Young-diagram inequalities for the SU(3) asymmetric sawtooth chain

For each n ∈ ℤ, the sites aₙ and bₙ have three states (colours), P swaps two sites, and

H = Σₙ [2 P(aₙ, bₙ) + 3 P(bₙ, aₙ₊₁) + P(aₙ, aₙ₊₁)].

Bound the ground-state energy per cell, e, in exact rationals.

Bounds and percentage ranges are rounded outwards (lower ends down, upper ends up), but values after ≈ are rounded to the nearest. The gap and percentages come from the printed bounds.

Averaged over n, let x = ⟨P(aₙ, bₙ)⟩, y = ⟨P(bₙ, aₙ₊₁)⟩ and z = ⟨P(aₙ, aₙ₊₁)⟩, so that e = 2x + 3y + z. A block here is two groups of sites, with one coupling inside each and one between them. The sum P(A) of all swaps in a group equals Σ(column − row) over the boxes of its Young diagram, which has at most three rows and is written by row lengths. The swaps across are P(A; B) = P(A ∪ B) − P(A) − P(B), and α⊗β → γ gives the diagrams of A, B and A ∪ B. A block's lowest level is a linear inequality on the means, and a linear program combines these.

Single bonds give x ≥ −1, y ≥ −1 and z ≥ −1, so e ≥ −2 − 3 − 1 = −6. Such blocks of three gain nothing in x, y and z alone.

Blocks of up to four sites:
- P(a₁, b₁, b₂; a₂) is least for [21]⊗[1] → [211], at −2 − 0 = −2, so x + y + z ≥ −2 (the last optimum had −3).
- 2P(a₁, a₂; b₁) − P(a₁, a₂) is least for [11]⊗[1] → [111], at 2(−3 + 1) − (−1) = −3, tied with [2]⊗[1] → [21], so 2x + 2y − z ≥ −3.
Then e = (4/3)(x + y + z) + (1/3)(2x + 2y − z) + y ≥ −8/3 − 1 − 1 = −14/3 ≈ −4.6667. An optimal point is x = −2/3, y = −1, z = −1/3.

Blocks of five sites:
- P(a₁, b₁, b₂, a₃; a₂) is least for [22]⊗[1] → [221], at −2 − 0 = −2, tied with [31]⊗[1] → [311], so x + y + 2z ≥ −2 (was −7/3).
Then e = (3/5)(2x + 2y − z) + (4/5)(x + y + 2z) + y ≥ −9/5 − 8/5 − 1 = −22/5 = −4.4. An optimal point is x = −3/5, y = −1, z = −1/5. Such blocks of six gain nothing in x, y and z alone.

Bring in the uncoupled p = ⟨P(bₙ, bₙ₊₁)⟩, which must cancel in the end:
- 2P(b₁, b₂; a₂) − P(b₁, b₂) is least for [11]⊗[1] → [111], at 2(−3 + 1) − (−1) = −3, tied with [2]⊗[1] → [21], so 2x + 2y − p ≥ −3.
- P(b₁, a₃; a₂, b₂) is least for [11]⊗[2] → [211], at −2 + 1 − 1 = −2, tied with [2]⊗[11] → [211] and [2]⊗[2] → [22], so 2y + z + p ≥ −2.
Then e = (3/10)(2x + 2y − z) + (2/5)(x + y + 2z) + (1/2)(2x + 2y − p) + (1/2)(2y + z + p) ≥ −9/10 − 4/5 − 3/2 − 1 = −21/5 = −4.2. An optimal point is x = −4/5, y = −4/5, z = −1/5, p = −1/5.

All two-group blocks of up to six among seven consecutive sites (ordered a₁, b₁, a₂, …), with 12 unknowns, stay at −21/5. The uncoupled p was picked with hindsight, by trying subsets of the means in this program's certificate.

From above, take products of antisymmetrized blocks. A swap is −1 inside one, and between blocks its mean is the chance of equal colours. Periods of 1, 2, 3 and 4 cells were searched.
- Single sites, repeated every two cells: give colour 1 to a₁, colour 2 to b₁, b₂ and colour 3 to a₂. Then x = 0, y = 0 and z = 0, so e ≤ 0.
- Pairs, repeated every two cells: antisymmetrize b₁a₂ in colours {1, 2} and b₂a₃ in colours {1, 3}. Then x = 1/4, y = −1 and z = 1/4, so e ≤ −9/4 = −2.25.
- Up to three sites, repeated every three cells: antisymmetrize a₁b₁a₂ in a singlet and b₂a₃b₃ in a singlet. Then x = (−2×1 + 1/3)/3 = −5/9, y = (−2×1 + 1/3)/3 = −5/9 and z = (−1 + 2×1/3)/3 = −1/9, so e ≤ −26/9 ≈ −2.8889.

Numerically, weighted clusters of 9 sites certify e ≥ −3.751 (1 s), and a matrix-product state of bond dimension 32 certifies e ≤ −3.599 (2 s). The gap between the rational bounds −21/5 and −26/9 is 1.31, about 23% of the best upper bound's depth below the infinite-temperature energy of 2. By the numerical bounds, the rational lower bound's own error is 34 to 46% of that gap.

The matrix-product state has x = −0.561, y = −0.795, z = −0.093 and p = 0.134 (uncertified). Its excess over −21/5, which includes its own error, is the sum of each inequality's slack times its multiplier:

inequality | slack | multiplier | product
2x + 2y − z ≥ −3 | 0.381 | 3/10 | 0.114
x + y + 2z ≥ −2 | 0.458 | 2/5 | 0.183
2x + 2y − p ≥ −3 | 0.154 | 1/2 | 0.077
2y + z + p ≥ −2 | 0.451 | 1/2 | 0.226

These products, from the rounded means, add up to 0.600.

With coupling J on the z bonds, e = 2x + 3y + Jz. Keep to coupled pairs. Other blocks then matter too:
- P(a₁, b₁, a₃; a₂) is least for [21]⊗[1] → [211], at −2 − 0 = −2, so y + 2z ≥ −2.

J | optimal x, y, z | e ≥
0 to 4 | −3/5, −1, −1/5 | −21/5 − (1/5)J
4 to 6 | 0, −1, −1/2 | −3 − (1/2)J
6 to 12 | 0, 0, −1 | −J